Lehmann's bounds on two ¹Σ⁺ levels of He₂H₃⁵⁺ (line, R = 1.5 bohr)

Two electrons move in the continuum around fixed nuclei: He(1), H(1), He(2), H(2) and H(3) lie on a line in that order, with spacing R, where R = 1.5. In atomic units Ĥ = h₁ + h₂ + 1/r₁₂, with h = −∇²/2 − 2/r_He(1) − 1/r_H(1) − 2/r_He(2) − 1/r_H(2) − 1/r_H(3). Energies omit the nuclear repulsion, 1/1.5 + 3·2/1.5 + 1/3 + 2/3 + 4/3 + 1/4.5 + 2/4.5 + 2/6 = 8. The point group is C∞v, of whose rotations about the z axis only multiples of 45° are used to sort the states. In the sector ¹Σ⁺ (totally symmetric), the levels are E₀ ≤ E₁ ≤ …, with each multiplet counted once. Enclose the lowest few together.

Energy bounds are rounded outwards (lower ones and ρ down, upper ones up), and certified gaps are rounded up. The height above E₀ and its percentage come from the printed bounds.

The states of h below −1.23 are counted by the eigenvalues above 1 of its Birman–Schwinger kernel. Expanding that in 1925 Sturmians, with a bound on the rest, shows that eigenvalue number 24 is at most 0.985, so there are only 23: 9×σ + 5×π + 2×δ. Gaussian orbitals |i⟩ approximate those, and 4×σ + 3×π more allow for correlation. Bounds on their residuals prove h ≥ Σ eᵢ|i⟩⟨i| − 1.23(1 − P), where P projects on all 33. These are the main ones used below, with their radius about the centre of charge, their mean inverse distance from each kind of centre (which shows where they sit) and their e:

orbital | √⟨r²⟩ | ⟨1/r_He(1)⟩ | ⟨1/r_H(1)⟩ | ⟨1/r_He(2)⟩ | ⟨1/r_H(2)⟩ | ⟨1/r_H(3)⟩ | e
1σ | 0.990 | 0.37 | 0.74 | 1.93 | 0.66 | 0.33 | −4.366
2σ | 2.41 | 1.77 | 0.83 | 0.46 | 0.27 | 0.19 | −3.824
3σ | 2.02 | 0.60 | 0.80 | 0.66 | 0.87 | 0.45 | −3.029
4σ | 2.33 | 0.55 | 0.75 | 0.76 | 0.76 | 0.57 | −2.665

Without repulsion a configuration has its bare energy, the sum of its e. A state with an electron outside P is only known to lie above −4.366 − 1.23 = −5.596, a ceiling on every bound from these orbitals. Bazley's projection restores part of the repulsion: by Cauchy–Schwarz, 1/r₁₂ is at least the operator that is (Q r₁₂ Q)⁻¹ on a set Q of configurations and 0 elsewhere, so that replacement lowers every level.

Alone in Q, a configuration is lifted by 1/⟨r₁₂⟩, which is less than its true ⟨1/r₁₂⟩, while the others stay at their bare energies. The lowest few are:

sector | configuration | bare | ⟨r₁₂⟩ | bare + 1/⟨r₁₂⟩ | ⟨1/r₁₂⟩
¹Σ⁺ | (1σ)² | −4.366 − 4.366 = −8.732 | 1.171 | −7.88 | 1.19
¹Σ⁺ | 1σ 2σ | −4.366 − 3.824 = −8.190 | 2.607 | −7.81 | 0.501
¹Σ⁺ | (2σ)² | −3.824 − 3.824 = −7.648 | 1.360 | −6.91 | 1.09
¹Σ⁺ | 1σ 3σ | −4.366 − 3.029 = −7.395 | 1.879 | −6.86 | 0.728
¹Σ⁺ | 1σ 4σ | −4.366 − 2.665 = −7.031 | 2.210 | −6.58 | 0.691
¹Σ⁺ | 2σ 3σ | −3.824 − 3.029 = −6.853 | 2.791 | −6.49 | 0.620
¹Σ⁺ | 2σ 4σ | −3.824 − 2.665 = −6.489 | 3.184 | −6.17 | 0.574

That projection supplies a ρ ≤ Eₙ. Take the lowest n Ritz functions ψ of K correlated Gaussians, with upper bounds λ and residuals r = (Ĥ − λ)ψ. If their matrix of (Ĥ − x)(Ĥ − ρ) has k negative eigenvalues, then at least k levels lie between x and ρ, so Eₙ₋ₖ > x. That is Lehmann's bound. Even with half its kinetic energy, h is certified to stay above −7.7. So with T the electrons' kinetic energy and any s > 0, Ĥ + c ≥ (T + s)/2 for c = 15.4 + s/2. Dividing the product by Ĥ + c gives a weighted bound, in which (ρ + c)μ takes the place of ‖r‖² when x is near λ, for a certified μ ≥ 2⟨r|(T + s)⁻¹|r⟩. For comparison, "one by one" estimates the gap from applying that to single functions from the top down, each taking as its ρ the better of the result for the level above and Bazley's bound on it.

¹Σ⁺ has 13·14/2 (σ⊗σ) + 8·9/2 (π⊗π) + 2·3/2 (δ⊗δ) = 130 configurations. With Q made from the lowest orbitals:

orbitals | size of Q | E₀ ≥ | E₁ ≥ | E₂ ≥
1 | 1 | −8.190 | −7.878 | −7.648
2 | 3 | −7.932 | −7.703 | −7.395
3 | 6 | −7.922 | −7.696 | −7.031
4 | 10 | −7.917 | −7.665 | −6.854
7 | 16 | −7.908 | −7.655 | −6.851
11 | 31 | −7.907 | −7.650 | −6.833
23 | 63 | −7.903 | −7.644 | −6.827
27 | 90 | −7.898 | −7.634 | −6.813
33 | 130 | −7.890 | −7.612 | −6.805

Take n = 2, ρ = −6.805, s = 5 and c = 17.9. In brackets is each Ritz value's gap to its weighted lower bound, with both rounded outwards:

K | λ₀ | λ₁ | seconds
8 | −7.762 (1.659) | −7.461 (1.464) | 0.2
16 | −7.833 (0.538) | −7.511 (0.833) | 0.4
32 | −7.859 (0.168) | −7.539 (0.225) | 0.9
64 | −7.865 (0.036) | −7.545 (0.055) | 2.6
128 | −7.8673 (0.0052) | −7.5474 (0.0078) | 8.2
256 | −7.86748 (0.00050) | −7.54760 (0.00090) | 33

At K = 256, the certified gaps compare with the estimates from the matrix's diagonal alone:

level | ‖r‖²/(ρ − λ) | unweighted gap | μ(ρ + c)/(ρ − λ) | weighted gap | one by one
E₀ | 0.248/1.06248 ≈ 0.23 | 0.25 | 4.72×10⁻⁵·11.095/1.06248 ≈ 0.00049 | 0.00050 | 0.0015
E₁ | 0.253/0.74260 ≈ 0.34 | 0.34 | 5.98×10⁻⁵·11.095/0.74260 ≈ 0.00089 | 0.00090 | 0.00089

level | leading configurations (uncertified) | best enclosure | height above E₀
E₀ | 1σ 2σ 60%, (1σ)² 36% | [−7.86798, −7.86748] | —
E₁ | (1σ)² 57%, 1σ 2σ 34% | [−7.54850, −7.54760] | [0.31898, 0.32038] (±0.22%)